Klein–Gordon levels of a spinless particle in an inverse cube root, from both sides

In the continuum in three dimensions (ħ = c = 1, unit mass), (E − V)²ψ = (1 − ∇²)ψ with V = −0.5/r^(1/3). Bound the lowest positive E for ℓ = 0, ℓ = 1 and ℓ = 2. Errors are relative to the binding energy 1 − E.

Bounds are rounded outwards (lower ones down, upper ones up). Errors come from the printed numbers.

In each sector, and for any φ(r), completing a square gives 1 − ∇² ≥ M = 1 + φ′ + (2ℓ + 2)φ/r − φ². A solution needs (E − V)² ≥ M somewhere, and V ≤ 0, so E ≥ inf L with L = V + √M. From above, a trial energy E < 1 is at or above the level once ⟨(E − V)²⟩ ≥ 1 + ⟨p²⟩ in some state, so any reduced radial function u gives E ≤ ⟨V⟩ + √(1 + ⟨p²⟩ − ⟨V²⟩ + ⟨V⟩²). From a simple start, and with coefficients from convex optimization, each step adds the term that does best and can be rounded and proved in interval arithmetic, with near ties going to the shorter formula. A few of the others, picked by rank, are compared with it, using unrounded and uncertified optima. The tables give L at a few radii, the lower bound's error, and the time to round and prove it. Errors are measured from the middle of a validated node count's interval.

Take ℓ = 0.
1. With φ = 0.35, M = 0.7/r + 0.8775 and L ≥ 0.707, tightest at r ≈ 2.8.
2. Adding 1/(2 + r) removes 92% of the error. That gain would be 95% as large with r/(5 + r) and 64% with e^(−0.1r). With φ = 0.47 − 17/(24(2 + r)), M = 0.94/r + 0.7791 − 17/(12r(2 + r)) + 799/(1200(2 + r)) + 119/(576(2 + r)²) and L ≥ 0.7202, tightest at r ≈ 0.63 and 4.2.
3. Adding e^(−0.5r) removes 71% of the error. That gain would be 93% as large with r/√(100 + r²) and 37% with r/√(25 + r²). With φ = 0.526 − 1.161/(2 + r) + 0.1566e^(−0.5r), M = 1.052/r + 0.723324 − 2.322/(r(2 + r)) + 1.221372/(2 + r) + 0.3132e^(−0.5r)/r − 0.2430432e^(−0.5r) − 0.186921/(2 + r)² + 0.3636252e^(−0.5r)/(2 + r) − 0.02452356e^(−r) and L ≥ 0.72102, tightest at r ≈ 3.4 and 9.4.
4. Adding r e^(−2r) removes 83% of the error. That gain would be 82% as large with r/√(4 + r²) and 51% with r/(1 + r). With φ = 0.519 − 1.1002/(2 + r) + 0.12612e^(−0.5r) + 0.0336r e^(−2r), φ′ + 2φ/r = 1.038/r − 1.1002(4 + r)/(r(2 + r)²) + 0.06306(4/r − 1)e^(−0.5r) + 0.0336(3 − 2r)e^(−2r) and L ≥ 0.721303, tightest at r ≈ 1.6, 3.4 and 6.5.
A node count gives 0.7213602 < E < 0.7213603.
step | L(0.6) | L(1.9) | L(3.6) | L(6.1) | L(10) | error | time
1 | 0.837 | 0.713 | 0.709 | 0.722 | 0.741 | 5.2% | 20 ms
2 | 0.7203 | 0.7219 | 0.7204 | 0.7213 | 0.7262 | 0.42% | 50 ms
3 | 0.72138 | 0.72177 | 0.72103 | 0.72120 | 0.72104 | 0.12% | 0.2 s
4 | 0.721345 | 0.721307 | 0.721305 | 0.721306 | 0.721609 | 0.021% | 0.3 s
u = r e^(−0.34r) has ⟨p²⟩ = 0.1156, ⟨V⟩ ≈ −0.33077 and ⟨V²⟩ ≈ 0.11509, so the root is about 1.05353 and E ≤ 0.7228 (0.52%). u = r e^(−0.407√(r² + 4)) has ⟨p²⟩ ≈ 0.119089, ⟨V⟩ ≈ −0.334122 and ⟨V²⟩ ≈ 0.116381, so the root is about 1.055626 and E ≤ 0.72151 (0.054%). The Schrödinger level, near 0.72513 with its rest mass, is too high by about 1.4%.

Take ℓ = 1.
1. With φ = 0.3, M = 1.2/r + 0.91 and L ≥ 0.7783, tightest at r ≈ 6.4.
2. Adding r/(5 + r) removes 96% of the error. That gain would be 97% as large with r/√(100 + r²). With φ = 0.111 + 0.3164r/(5 + r), M = 0.444/r + 0.987679 + 1.582/(5 + r) − 0.0702408r/(5 + r) − 0.3164r/(5 + r)² − 0.10010896r²/(5 + r)² and L ≥ 0.7838, tightest at r ≈ 2.5 and 8.4.
3. Adding r/(100 + r²) removes 87% of the error. That gain would be 95% as large with r e^(−0.1r). With φ = 0.1094 + 0.349r/(5 + r) − 0.3641r/(100 + r²), φ′ + 4φ/r = 0.4376/r + 0.349(25 + 4r)/(5 + r)² − 0.3641(500 + 3r²)/(100 + r²)² and L ≥ 0.783993, tightest at r ≈ 3.7 and 12.
A node count gives 0.7840215 < E < 0.7840216.
step | L(2) | L(4.7) | L(7.5) | L(11) | L(20) | error | time
1 | 0.8320 | 0.7810 | 0.7790 | 0.7847 | 0.8007 | 2.6% | 10 ms
2 | 0.78405 | 0.78405 | 0.78383 | 0.78400 | 0.78676 | 0.10% | 70 ms
3 | 0.784571 | 0.783995 | 0.783999 | 0.783995 | 0.784371 | 0.013% | 0.2 s
u = r² e^(−0.3r) has ⟨p²⟩ = 0.09, ⟨V⟩ ≈ −0.258502 and ⟨V²⟩ ≈ 0.068622, so the root is about 1.043169 and E ≤ 0.78467 (0.30%). u = r² e^(−0.349√(r² + 16)) has ⟨p²⟩ ≈ 0.0907226, ⟨V⟩ ≈ −0.2596025 and ⟨V²⟩ ≈ 0.0688705, so the root is about 1.0436693 and E ≤ 0.784067 (0.021%).

Take ℓ = 2.
1. With φ = 0.28, M = 1.68/r + 0.9216 and L ≥ 0.8116, tightest at r ≈ 11.
2. Adding r/(10 + r) removes 98% of the error. That gain would be 98% as large with e^(−0.1r). With φ = 0.119 + 0.2943r/(10 + r), M = 0.714/r + 0.985839 + 2.0601/(10 + r) − 0.0700434r/(10 + r) − 0.2943r/(10 + r)² − 0.08661249r²/(10 + r)² and L ≥ 0.814889, tightest at r ≈ 6.7 and 14.
3. Adding e^(−0.1r) removes 69% of the error. That gain would be 58% as large with r/(400 + r²). With φ = 0.01 + 0.44r/(10 + r) + 0.0982e^(−0.1r), M = 0.06/r + 0.9999 + 0.5892e^(−0.1r)/r − 0.011784e^(−0.1r) − 0.00964324e^(−0.2r) + 3.08/(10 + r) − 0.0088r/(10 + r) − 0.086416r e^(−0.1r)/(10 + r) − 0.44r/(10 + r)² − 0.1936r²/(10 + r)² and L ≥ 0.814926, tightest at r ≈ 6.5 and 13.
A node count gives 0.8149426 < E < 0.8149427.
step | L(4) | L(8) | L(12) | L(16) | L(20) | error | time
1 | 0.8433 | 0.8138 | 0.8119 | 0.8148 | 0.8186 | 1.8% | 10 ms
2 | 0.815683 | 0.814910 | 0.814905 | 0.814901 | 0.815038 | 0.029% | 70 ms
3 | 0.815311 | 0.814936 | 0.814929 | 0.814932 | 0.814946 | 0.0090% | 0.1 s
u = r³ e^(−0.28r) has ⟨p²⟩ = 49/625 = 0.0784, ⟨V⟩ ≈ −0.222684 and ⟨V²⟩ ≈ 0.050488, so the root is about 1.038027 and E ≤ 0.81535 (0.22%). u = r³ e^(−0.317√(r² + 36)) has ⟨p²⟩ ≈ 0.0771237, ⟨V⟩ ≈ −0.2225228 and ⟨V²⟩ ≈ 0.0502546, so the root is about 1.0374900 and E ≤ 0.814968 (0.014%).

Without the node counts, the best bounds above put the steps from one of these levels to the next between 0.06248 and 0.06277, and between 0.03085 and 0.03098.